Orientation of phosphoryl chloride in 5 kV/cm and 20 GW/cm²

Treat phosphoryl chloride (SMILES O=P(Cl)(Cl)Cl) as a rigid symmetric top with B = 1.926 GHz. A static field of 5 kV/cm acts on its dipole of 2.32 D, and a nonresonant laser of 20 GW/cm², polarized along that field, acts on its polarizability anisotropy of −1.5 Å³ (B3LYP/def2-SVPD). The coupling is 0.5034 GHz per D·kV/cm and 0.3163 GHz per Å³·GW/cm². In units of B, rounded, with constants dropped and nuclear spin ignored,

H = J² − 3.03 cos θ + 4.93 cos²θ,

where θ is the angle between axis and field. The angular momentum J has projection M = 0 on the field and K = 1 on the axis. Bound the lowest energy E in this sector, and its ⟨cos θ⟩. All claims are about this model, not about experiment.

Bounds, including derived ones and the tabulated min U and max U, are rounded outwards (lower ones down, upper ones up). Slacks come from the printed numbers.

Put c = cos θ and write the state's θ dependence as (1 − c²)^(1/2)f(c). Then H takes f to −(1 − c²)f″ + 4cf′ + (2 − 3.03c + 4.93c²)f. Dropping the derivatives gives E ≥ 1.53, from c = 0.307. The field-free state f = 1 has ⟨c⟩ = 0 and ⟨c²⟩ = 0.2, so E ≤ 2.9860.

For f = exp(∫W dc) the local energy is

U = 2 − 3.03c + 4.93c² + 4cW − (1 − c²)(W′ + W²),

and Barta's inequalities put E between its least and greatest values on [−1, 1]. The least is concave in W, so finding a good polynomial W is a convex problem.

W = 0.3 gives U = 1.91 − 1.83c + 5.02c², with minimum 1.743 at c = 0.18.

W = 0.5405 − 0.857c gives U ≈ 2.56486 + 0.05842c + 0.20269c² − 0.92642c³ + 0.73445c⁴, with minima 2.5620 at c = −0.09 and 2.5636 at c = 0.71.

W = 0.5575 − 0.9c + 0.076c² gives U ≈ 2.58919 + 0.0515c − 0.15393c² − 0.4107c³ + 0.88896c⁴ − 0.1368c⁵ + 0.00578c⁶, with minima 2.5767 at c = −0.24 and 2.5765 at c = 0.51.

In the table, Ritz's upper bound uses a polynomial f of one degree more than W. Degree 25 gives E ≤ 2.60311093, which is 0.383 below the field-free state's energy. Slack is the distance from min U up to that bound, relative to 0.383. The moments are those of the dual optimum, an uncertified distribution on the lowest points of U.

degree of W | min U | slack | max U | Ritz | ⟨c⟩ | ⟨c²⟩ | time
0 | 1.74 | 225% | 8.8 | 2.650 | 0.165 | 0.027 | 30 ms
1 | 2.561 | 11% | 4.4 | 2.6094 | 0.193 | 0.183 | 50 ms
2 | 2.576 | 7.1% | 3.9 | 2.603198 | 0.184 | 0.178 | 60 ms
3 | 2.5991 | 1.0% | 3.13 | 2.603125 | 0.186 | 0.185 | 100 ms
5 | 2.60267 | 0.12% | 2.74 | 2.60311094 | 0.185 | 0.185 | 200 ms
7 | 2.603067 | 0.011% | 2.629 | 2.60311093 | 0.184 | 0.185 | 200 ms
10 | 2.6031097 | 0.00032% | 2.6047 | 2.60311093 | 0.184 | 0.185 | 400 ms

The state of degree 25 has ⟨c⟩ = 0.184 and ⟨c²⟩ = 0.185. Altogether 2.6031097 ≤ E ≤ 2.60311093, or about 5.014 GHz for phosphoryl chloride. Ritz's bound is at least as close as Barta's in every row. The constant W = 3.03/4 would make U flat, and the bound exact, if the cos²θ coupling were W² ≈ 0.574 in place of −4.93.

E is concave in the coupling x = 3.03 of cos θ, with slope −⟨cos θ⟩. Lower bounds on either side (each from its own W), with the Ritz bound at x (rounded up), therefore enclose the slope. W of degree 0 gives E ≥ 0.7 at x = −6.97 and E ≥ −2 at 13.03, so (0.7 − 2.7)/10 ≤ ⟨cos θ⟩ ≤ (2.7 + 2)/10, or −0.20 ≤ ⟨cos θ⟩ ≤ 0.47. W of degree 1 gives E ≥ 2.72 at x = 2.03 and E ≥ 2.34 at 4.03, so (2.72 − 2.61)/1 ≤ ⟨cos θ⟩ ≤ (2.61 − 2.34)/1, or 0.11 ≤ ⟨cos θ⟩ ≤ 0.27. W of degree 10 gives E ≥ 2.6049516 at x = 3.02 and E ≥ 2.6012621 at 3.04, so (2.6049516 − 2.603111)/0.01 ≤ ⟨cos θ⟩ ≤ (2.603111 − 2.6012621)/0.01, or 0.18406 ≤ ⟨cos θ⟩ ≤ 0.18489. The mean dipole of phosphoryl chloride along the field is between 0.4270 and 0.4290 D.

Gaps and ratios use the printed bounds unless stated. Intermediate decimals and uncertified values are each rounded from full precision. The final lower bound is the table's at degree 10.